Sums of squares for a spin-½ chain with XXZ, YY and ZZ terms

Each site n ∈ ℤ has a spin ½, with Pauli matrices Xₙ, Yₙ, Zₙ, and

H = Σₙ [XₙXₙ₊₁Zₙ₊₂ − YₙYₙ₊₁ − 0.5 ZₙZₙ₊₁].

Bound the ground-state energy per site, e, by writing H as a constant plus squares.

Bounds are rounded outwards (lower ones down, upper ones up), but values after ≈ are rounded to the nearest. Gaps come from the printed numbers.

Term by term, e ≥ −2.5. Anticommuting terms do better: (X₁X₂Z₃ − 0.5Z₂Z₃ − Y₃Y₄)² = 2.25, so e ≥ −1.5.

A square A†A has a nonnegative mean, and a Pauli string's lies in [−1, 1]. Write ≃ for equality once summed over translates.
A = 8 − 3Z₂Z₃ − 6Y₃Y₄ + 5X₁X₂Z₃ has A†A = 134 − 48Z₂Z₃ − 96Y₃Y₄ + 80X₁X₂Z₃ ≃ 134 − 96Y₁Y₂ − 48Z₁Z₂ + 80X₁X₂Z₃.
B = 2 + X₁X₂Z₃ + X₂X₃Z₄ + X₃X₄Z₅ has B†B = 7 + 4X₁X₂Z₃ + 4X₂X₃Z₄ + 4X₃X₄Z₅ ≃ 7 + 12X₁X₂Z₃.
The summand of H is then ≃ (1/96) A†A + (1/72) B†B − 215/144, so e ≥ −215/144 ≈ −1.4931.

Matrix-product states of bond dimension χ give e ≤ −1.330 (χ = 2), −1.349 (χ = 4) and −1.355 (χ = 8 to 32). From its unrounded means, the best has ⟨A†A⟩ = 10.8 and ⟨B†B⟩ = 1.8. With their weights these contribute 0.113 + 0.025 = 0.138, which up to rounding is its excess over −215/144. The best product state found has −1.000, which puts the correlation energy at about 0.355. Gaps to −1.355 below are fractions of that.

A semidefinite program finds the best squares built from all strings, of limited length, in a window of sites, with leftover terms of H bounded by their size:

most factors | most sites spanned | window | strings | e ≥ | gap | time
1 | 1 | 4 | 13 | −2.5 | 323% | 0.01 s
1 | 1 | 12 | 37 | −2.5 | 323% | 0.01 s
2 | 2 | 4 | 40 | −1.500 | 41% | 0.02 s
2 | 2 | 10 | 112 | −1.449 | 26% | 0.09 s
2 | 3 | 6 | 100 | −1.429 | 21% | 0.07 s
3 | 3 | 4 | 112 | −1.436 | 23% | 0.06 s
3 | 3 | 6 | 208 | −1.417 | 17% | 0.4 s
2 | 3 | 10 | 184 | −1.405 | 14% | 0.3 s
3 | 3 | 8 | 304 | −1.375 | 5.6% | 3 s
3 | 4 | 6 | 397 | −1.417 | 17% | 2 s

So −1.375 ≤ e ≤ −1.355. The lower bound comes from the row (3, 3, 8), by a separate certificate that is not printed. The row (2, 3, 10) falls from −1.405 to −1.424 when the squares may not use Xₙ anywhere, −1.424 without XₙZₙ₊₁, −1.423 without YₙZₙ₊₁, −1.415 without Yₙ, −1.411 without XₙXₙ₊₁, −1.411 without Zₙ, −1.411 without XₙYₙ₊₁ and −1.407 without YₙXₙ₊₁. Other strings, which it uses no more than these, were not tested.

uncertified mean | best row's optimum | trial state
XₙXₙ₊₁Zₙ₊₂ | −0.443 | −0.434
YₙYₙ₊₁ | 0.720 | 0.676
ZₙZₙ₊₁ | 0.425 | 0.489